Two-electron density-matrix bounds for maleic anhydride (C₄H₂O₃) with C1–O1 and C4–O2 at 1.4 Å, (10e, 10o)

The model geometry is planar C2v, with these bond lengths in Å: C1–O1, C4–O2 1.19; C1–C2, C3–C4 1.49; C1–O3, C4–O3 1.37; C2–C3 1.33; C2–H1, C3–H2 1.07. Angles: O3–C1–C2 107°, O1–C1–C2 130°, H1–C2–C1 122°. From there C1–O1 and C4–O2 are set to 1.4 Å, the pieces moving rigidly. H is the Coulomb Hamiltonian of 10 electrons in the 10 natural orbitals of a ¹A₁ CASSCF/6-31G solution, with 20 inner orbitals (11 a₁, 1 b₁, 8 b₂) kept full. This finite model is defined by its integrals in double precision, and its lower bounds say nothing about the continuum.

Orbitals (C2v labels; main atomic weights):
1 (a₁): σ(C1–O1, C4–O2); O1/O2 2p 60%, C1/C4 2p 24%
2 (b₂): σ(C1–O1, C4–O2); O1/O2 2p 63%, C1/C4 2p 28%
3 (b₁): π(C–C); C2/C3 2p 70%, C1/C4 2p 16%
4 (a₂): π(C1–O1, C4–O2); O1/O2 2p 56%, C1/C4 2p 42%
5 (b₁): mixed π; O1/O2 2p 64%, C2/C3 2p 24%
6 (a₂): mixed π; O1/O2 2p 38%, C1/C4 2p 35%
7 (b₁): π*(C–O, C–C); C1/C4 2p 57%, O1/O2 2p 25%
8 (a₂): π*(C–C); C2/C3 2p 71%, C1/C4 2p 22%
9 (a₁): σ*(C1–O1, C4–O2); O1/O2 2p 35%, C1/C4 2s 28%, C1/C4 2p 23%
10 (b₂): σ*(C1–O1, C4–O2); C1/C4 2p 33%, O1/O2 2p 32%, C1/C4 2s 19%

The determinant Φ with occupations |2222200000⟩ lies at −376.9172 hartree. E is H's lowest singlet eigenvalue, in millihartree (mEh) from there, and −E will be called the correlation energy. How closely does each positivity condition bound E, and what does it forbid?

Energy bounds are rounded outwards (lower ones down, upper ones up). The gaps and percentages that follow come from the printed numbers, and are rounded down where marked ≥.

⟨H⟩ is linear in the one- and two-electron density matrices (the moments), so its minimum under conditions that every state obeys is a lower bound, here certified in interval arithmetic. The minimizing moments are called the optimum. With annihilators a, occupations n = a†a and their total N, ⟨B†B⟩ ≥ 0 for any linear combination B of monomials aa (D), a†a† (Q) or a†a (G). For aaa (T1) or a†aa (T2), the three-electron terms cancel in ⟨B†B + BB†⟩ ≥ 0. The moments are spin-invariant, and obey the sum rules ⟨X(N − 10)⟩ = ⟨XS_z⟩ = 0 for X = 1 or a†a. So the 10 electrons form 15 singlet and 30 triplet pairs, as do the 10 holes. The 719 distinct moments fill blocks of these sizes.
operators | A₁ | A₂ | B₁ | B₂
D, Q, spin 0 | 18 | 12 | 12 | 13
D, Q, spin 1 | 8 | 12 | 12 | 13
G, spin 0 | 26 | 24 | 24 | 26
G, spin 1 | 26 | 24 | 24 | 26
T1, spin 1/2 | 82 | 83 | 83 | 82
T1, spin 3/2 | 32 | 28 | 28 | 32
T2, spin 1/2 | 248 | 252 | 252 | 248
T2, spin 3/2 | 114 | 111 | 111 | 114

H couples Φ by V = 144 mEh to a function with occupations |2221111000⟩ that lies Δ = 1002 above it, so those two alone reach about Δ/2 − √(V² + Δ²/4) = −20. Full CI (4,936 ¹A₁ functions) gives a state Ψ with the leading weights |2222200000⟩ 0.807, |2221111000⟩ 0.029, |2222020000⟩ 0.028, |2212110100⟩ 0.017, |1122200011⟩ 0.0080, |2220220000⟩ 0.0075 and occupations 1.958, 1.956, 1.923, 1.897, 1.848, 0.175, 0.089, 0.068, 0.045, 0.041. Ψ proves E ≤ −239.831 and is numerically exact, so a lower bound's gap to that is its own slack. Among cheaper upper bounds, CISD (98 functions) gives −209, CISDT (522 functions) gives −211 and CISDTQ (1,694 functions) gives −237.6.

In the ladder, Pauli caps each spin orbital at one electron. An eigenvalue is the least value of a condition's mean square over B with coefficients of norm 1, and the last column has those below −10⁻⁵ of the next two conditions, at each optimum.
conditions | E ≥ | gap | gap over −E | seconds | eigenvalues
D | −10513 | 10273.169 | 4284% | 0.2 | Q −4.0, G −20
D+Pauli | −7736 | 7496.169 | 3126% | 0.3 | Q −1.0, G −7.1
DQ | −3451 | 3211.169 | 1339% | 0.2 | G −4.0, T1 −0.50
DG | −262.0 | 22.169 | 9.2% | 0.3 | Q −0.050, T1 −0.047
DQG | −258.16 | 18.329 | 7.6% | 0.4 | T1 −0.017, T2 −0.027
DQG+T1 | −246.77 | 6.939 | 2.9% | 1.0 | T2 −0.0048
DQG+T2 | −241.196 | 1.365 | 0.57% | 8.4 | T1 −0.00002
DQG+T1+T2 | −241.195 | 1.364 | 0.57% | 10 | –

D alone lets orbital 2 [σ(C1–O1, C4–O2)] hold 4.71 electrons, and Pauli closes 27% of the D gap.

The D+Pauli optimum violates Q, for example on orbitals 2 [σ(C1–O1, C4–O2)] and 5 [mixed π]. For B = a†₂↑a†₅↑, B†B = (1−n₂↑)(1−n₅↑) = 1 − n₂↑ − n₅↑ + n₂↑n₅↑ has the mean 0.003 in Ψ, but −0.640 in that optimum. In all, Q closes 57% of the D+Pauli gap. Imposing this inequality alone gains next to nothing. All of Q on these 2 orbitals gains next to nothing.

The DQ optimum violates G, for example on orbitals 1, 2 [σ(C1–O1, C4–O2)]. Take B₁ = a†₂↑a₁↓ and B₂ = a†₁↑a₂↓.
rounded mean of | Ψ | DQ
B₁†B₁ = n₁↓(1−n₂↑) = n₁↓ − n₁↓n₂↑ | 0.016 | −0.148
B₂†B₂ = (1−n₁↑)n₂↓ = n₂↓ − n₁↑n₂↓ | 0.015 | −0.148
B₁†B₂ = a†₁↓a₂↑a†₁↑a₂↓ = −a†₁↑a†₁↓a₂↓a₂↑ | −0.005 | 1.020
The last column's −0.148 for B₁ is already impossible, and the cross term makes it worse. For B = B₁ − B₂, ⟨B†B⟩ = −0.148 − 0.148 − 2×1.020 = −2.336, against 0.041 in Ψ. In all, G closes 99.4% of the DQ gap. Imposing this 2×2 block alone gains next to nothing. All of G on these 2 orbitals gains next to nothing.

The DG optimum violates Q, for example on orbitals 4 [π(C1–O1, C4–O2)] and 5, 6 [mixed π]. Take B₁ = a†₆↑a†₆↓, B₂ = a†₅↑a†₅↓ and B₃ = a†₄↑a†₄↓.
rounded mean of | Ψ | DG
B₁†B₁ = (1−n₆↑)(1−n₆↓) = 1 − n₆↑ − n₆↓ + n₆↑n₆↓ | 0.871 | 0.851
B₂†B₂ = (1−n₅↑)(1−n₅↓) = 1 − n₅↑ − n₅↓ + n₅↑n₅↓ | 0.038 | 0.068
B₃†B₃ = (1−n₄↑)(1−n₄↓) = 1 − n₄↑ − n₄↓ + n₄↑n₄↓ | 0.020 | 0.027
B₁†B₂ = a₆↓a₆↑a†₅↑a†₅↓ = a†₅↑a†₅↓a₆↓a₆↑ | −0.162 | −0.225
B₁†B₃ = a₆↓a₆↑a†₄↑a†₄↓ = a†₄↑a†₄↓a₆↓a₆↑ | −0.087 | −0.099
B₂†B₃ = a₅↓a₅↑a†₄↑a†₄↓ = a†₄↑a†₄↓a₅↓a₅↑ | 0.021 | −0.009
For B = B₁ + 2B₂ + 2B₃, the last column gives ⟨B†B⟩ = 0.851 + 4×0.068 + 4×0.027 − 4×0.225 − 4×0.099 − 8×0.009 = −0.137, against 0.275 in Ψ. In all, Q closes 17% of the DG gap. Imposing this 3×3 block alone gains next to nothing. All of Q on these 3 orbitals gains next to nothing.

The DQG optimum violates T1, for example on orbitals 3 [π(C–C)], 4 [π(C1–O1, C4–O2)], 6 [mixed π], 7 [π*(C–O, C–C)] and 8 [π*(C–C)]. Take B₁ = a₈↑a₇↑a₃↑, B₂ = a₈↑a₆↑a₄↑ and B₃ = a₇↑a₆↑a₃↑ (braces are anticommutators).
rounded mean of | Ψ | DQG
{B₁†, B₁} = n₃↑n₇↑n₈↑ + (1−n₃↑)(1−n₇↑)(1−n₈↑) = 1 − n₃↑ − n₇↑ − n₈↑ + n₃↑n₇↑ + n₃↑n₈↑ + n₇↑n₈↑ | 0.015 | 0.014
{B₂†, B₂} = n₄↑n₆↑n₈↑ + (1−n₄↑)(1−n₆↑)(1−n₈↑) | 0.020 | 0.014
{B₃†, B₃} = n₃↑n₆↑n₇↑ + (1−n₃↑)(1−n₆↑)(1−n₇↑) | 0.018 | 0.010
{B₁†, B₂} = [n₈↑ + (1−n₈↑)]a†₃↑a†₇↑a₆↑a₄↑ = a†₃↑a†₇↑a₆↑a₄↑ | 0.008 | 0.009
{B₁†, B₃} = −[n₃↑n₇↑ − (1−n₃↑)(1−n₇↑)]a†₈↑a₆↑ = (1 − n₃↑ − n₇↑)a†₈↑a₆↑ | −0.010 | −0.013
{B₂†, B₃} = [n₆↑ + (1−n₆↑)]a†₄↑a†₈↑a₇↑a₃↑ = a†₄↑a†₈↑a₇↑a₃↑ | 0.006 | 0.007
For B = B₁ − B₂ + B₃, the last column gives ⟨B†B + BB†⟩ = 0.014 + 0.014 + 0.010 − 2×0.009 − 2×0.013 − 2×0.007 = −0.020, against 0.005 in Ψ. In all, T1 closes 62% of the DQG gap. Imposing this 3×3 block alone gives E ≥ −258.01, or 1.3% of the gain from T1. All of T1 on these 5 orbitals gives E ≥ −257.63, or 4.7% of that gain.

The DQG optimum violates T2, for example on orbitals 4 [π(C1–O1, C4–O2)], 6 [mixed π] and 8 [π*(C–C)]. Take B₁ = a†₆↓a₈↑a₄↑ and B₂ = a†₈↓a₈↑a₄↑.
rounded mean of | Ψ | DQG
{B₁†, B₁} = n₄↑(1−n₆↓)n₈↑ + (1−n₄↑)n₆↓(1−n₈↑) = n₆↓ − n₄↑n₆↓ + n₄↑n₈↑ − n₆↓n₈↑ | 0.033 | 0.022
{B₂†, B₂} = n₄↑n₈↑(1−n₈↓) + (1−n₄↑)(1−n₈↑)n₈↓ | 0.018 | 0.011
{B₁†, B₂} = −[n₄↑n₈↑ − (1−n₄↑)(1−n₈↑)]a†₈↓a₆↓ = (1 − n₄↑ − n₈↑)a†₈↓a₆↓ | 0.017 | 0.021
In the last column the cross term's size exceeds the Cauchy–Schwarz limit √(0.022×0.011) = 0.016. For B = B₁ − B₂, ⟨B†B + BB†⟩ = 0.022 + 0.011 − 2×0.021 = −0.009, against 0.017 in Ψ. In all, T2 closes 93% of the DQG gap. Imposing this 2×2 block alone gives E ≥ −258.12, or 0.2% of the gain from T2. All of T2 on these 3 orbitals gives E ≥ −258.05, or 0.6% of that gain.

T2 closes 80% of the DQG+T1 gap. Its eigenvalue −0.0048 at that optimum belongs to B = 0.24 n₇↑a₄↑ + 0.22 a†₆↑a₇↑a₅↑ − 0.18 a†₄↓a₅↓a₅↑ + 0.17 n₈↑a₄↑ − 0.16 n₅↓a₆↑ + …

The optima's moments, here and above, are uncertified. In this selection, n with no arrow counts both spins, and S is an orbital's spin.
rounded mean of | Ψ | DQG+T1+T2 | DQG+T1 | DQG | DQ
n₁ | 1.958 | 1.957 | 1.956 | 1.953 | 1.000
n₂ | 1.956 | 1.954 | 1.951 | 1.951 | 1.000
n₃ | 1.923 | 1.922 | 1.922 | 1.916 | 1.000
n₄ | 1.897 | 1.897 | 1.893 | 1.886 | 1.000
n₅ | 1.848 | 1.846 | 1.837 | 1.805 | 1.000
n₆ | 0.175 | 0.177 | 0.189 | 0.224 | 1.000
n₇ | 0.089 | 0.088 | 0.091 | 0.094 | 1.000
n₈ | 0.068 | 0.068 | 0.068 | 0.075 | 1.000
n₉ | 0.045 | 0.047 | 0.051 | 0.051 | 1.000
n₁₀ | 0.041 | 0.042 | 0.043 | 0.045 | 1.000
a†₆↑a†₆↓a₅↓a₅↑ | −0.162 | −0.165 | −0.174 | −0.233 | 0.473
a†₈↑a†₈↓a₃↓a₃↑ | −0.089 | −0.089 | −0.088 | −0.104 | 0.024
a†₆↑a†₆↓a₄↓a₄↑ | −0.087 | −0.085 | −0.088 | −0.073 | −0.773
S₆·S₇ | −0.026 | −0.026 | −0.025 | −0.027 | 0.612
S₄·S₅ | −0.025 | −0.025 | −0.024 | −0.018 | 0.608

So −241.195 ≤ E ≤ −239.831. CISD provably holds at least 209/258.16 ≥ 80.9% of the correlation energy by DQG, and 209/241.195 ≥ 86.6% by DQG+T1+T2.